Ground-state phase diagram of the Ising model on the strained kagome lattice

The infinite strained kagome lattice has sites (1,−1), (1,1) of type A and (2,0) of type B, repeated with periods (4,0) and (2,2), with metric R² = x² + 4y². Each site has a spin σ = ±1, and H = Σ J σᵢσⱼ, counting each pair once, with couplings labelled by symmetry class.

class | R² | example | pairs per site
1 | 4 | (−1,1) to (1,1), A–A | 2/3
2 | 5 | (1,1) to (2,0), A–B | 4/3
3 | 13 | (1,1) to (−2,0), A–B | 4/3
4 | 16 | (1,−1) to (1,1), A–A, no site at its midpoint | 2/3

Bound the ground-state energy per site, E₀, for all real J₁, J₂, J₃ and J₄.

With spatial averages C = ⟨σᵢσⱼ⟩, the energy per site is E = (2/3)J₁C₁ + (4/3)J₂C₂ + (4/3)J₃C₃ + (2/3)J₄C₄. An inequality that holds in every state of a small cluster can be averaged over all the cluster's symmetry images. That makes it a linear constraint on these moments in any configuration, periodic or not. Below, a, b, c, … are the values on a cluster's sites, in order, and brackets give the classes of their pairs.

On the triangle a (2,0), b (−1,1), c (1,1) [bc in class 1; ac in 2; ab in 3], ⟨(a+b−c)²⟩ = 3 − 2C₁ − 2C₂ + 2C₃ ≥ 1, as the sum is odd, so L₁ = 1 − C₁ − C₂ + C₃ ≥ 0.
On the sites of L₁, (a−b+c)² ≥ 1 gives L₂ = 1 − C₁ + C₂ − C₃ ≥ 0.
On the triangle a (1,−1), b (2,0), c (1,1) [ab, bc in 2; ac in 4], (a−b+c)² ≥ 1 gives L₃ = 1 − 2C₂ + C₄ ≥ 0.
On (1,−1), (−2,0), (1,1) [ab, bc in 3; ac in 4], (a−b+c)² ≥ 1 gives L₄ = 1 − 2C₃ + C₄ ≥ 0.
On the sites of L₄, (a+b+c)² ≥ 1 gives L₅ = 1 + 2C₃ + C₄ ≥ 0.
On the sites of L₃, (a+b+c)² ≥ 1 gives L₆ = 1 + 2C₂ + C₄ ≥ 0.
On (−1,1), (1,1), (0,2) [ab in 1; ac, bc in 2], (a+b−c)² ≥ 1 gives L₇ = 1 + C₁ − 2C₂ ≥ 0.
On the sites of L₁, (b+c−a)² ≥ 1 gives L₈ = 1 + C₁ − C₂ − C₃ ≥ 0.
On the sites of L₁, (a+b+c)² ≥ 1 gives L₉ = 1 + C₁ + C₂ + C₃ ≥ 0.
On the sites of L₇, (a+b+c)² ≥ 1 gives L₁₀ = 1 + C₁ + 2C₂ ≥ 0.

These, with the obvious 1 − C₄ ≥ 0, enclose a polytope with 9 vertices. As E is linear, its least value at a vertex bounds E₀ from below.

vertex | k with Lₖ = 0 | C₁ | C₂ | C₃ | C₄ | E
I | 1, 2, 3, 4, 7, 8 | 1 | 1 | 1 | 1 | (2J₁ + 4J₂ + 4J₃ + 2J₄)/3
II | 1, 2, 5, 6, 9, 10 | 1 | −1 | −1 | 1 | (2J₁ − 4J₂ − 4J₃ + 2J₄)/3
III | 3, 4, 5, 6, 7, 8, 9, 10 | −1 | 0 | 0 | −1 | (−2J₁ − 2J₄)/3
IV | 1, 2, 3, 4, 5, 6 | 1 | 0 | 0 | −1 | (2J₁ − 2J₄)/3
V | 1, 3, 5, 7 | 0 | 1/2 | −1/2 | 0 | (2J₂ − 2J₃)/3
VI | 2, 4, 6, 10 | 0 | −1/2 | 1/2 | 0 | (2J₃ − 2J₂)/3
VII | 1, 5, 7, 9 | −1/3 | 1/3 | −1 | 1 | (4J₂ + 6J₄ − 2J₁ − 12J₃)/9
VIII | 2, 4, 8, 10 | −1/3 | −1/3 | 1 | 1 | (12J₃ + 6J₄ − 2J₁ − 4J₂)/9
IX | 7, 8, 9, 10 | −1 | 0 | 0 | 1 | (2J₄ − 2J₁)/3

Periodic structures realize these:
I: σ = +1 everywhere.
II: σ = +1 on type A and σ = −1 on type B.
III: σ = −1 only where x − y ≡ 0 mod 4 (3-site cell).
IV: σ = +1 only where y ≡ 1 mod 4 (6-site cell).
V: σ = −1 only where x − y ≡ 2 mod 8 (6-site cell).
VI: σ = −1 only where 3x + y ≡ 0, 6 mod 8 (6-site cell).
VII: σ = +1 only where x ≡ 0, 1, 2 mod 6 (9-site cell).
VIII: σ = −1 only where x ≡ 0 mod 3 (9-site cell).
IX: σ = +1 only where 3x + 2y ≡ 0, 3, 4, 7, 11 mod 12 (18-site cell).

As all 9 are realized, the bound is always exact. A realized vertex is a ground state wherever no adjacent vertex (in brackets) is lower, for example:
VII: J₁ + J₂ + 3J₃ ≥ 0 (I), J₁ ≥ 2J₂ (II), 3J₃ ≥ J₁ + J₂ + 3J₄ (III), J₁ + J₂ + 3J₃ ≥ 3J₄ (V), 3J₃ ≥ J₁ + J₂ (IX).
VIII: J₁ + 2J₂ ≥ 0 (I), J₁ ≥ J₂ + 3J₃ (II), J₂ ≥ J₁ + 3J₃ + 3J₄ (III), J₁ ≥ J₂ + 3J₃ + 3J₄ (VI), J₂ ≥ J₁ + 3J₃ (IX).
IX: J₁ + J₂ + J₃ ≥ 0 (I), J₁ ≥ J₂ + J₃ (II), J₄ ≤ 0 (III), J₁ + J₂ ≥ 3J₃ (VII), J₁ + 3J₃ ≥ J₂ (VIII).

The last table starts from the box in which each moment has its own range, and admits the Lₖ by cluster size. It counts the region's vertices and those that a structure realizes. The searches whose results were kept took 0.4 s.

inequalities | vertices | realized | relative volume
none | 16 | 2 | 8.00
up to 3 sites | 9 | 9 | 1.00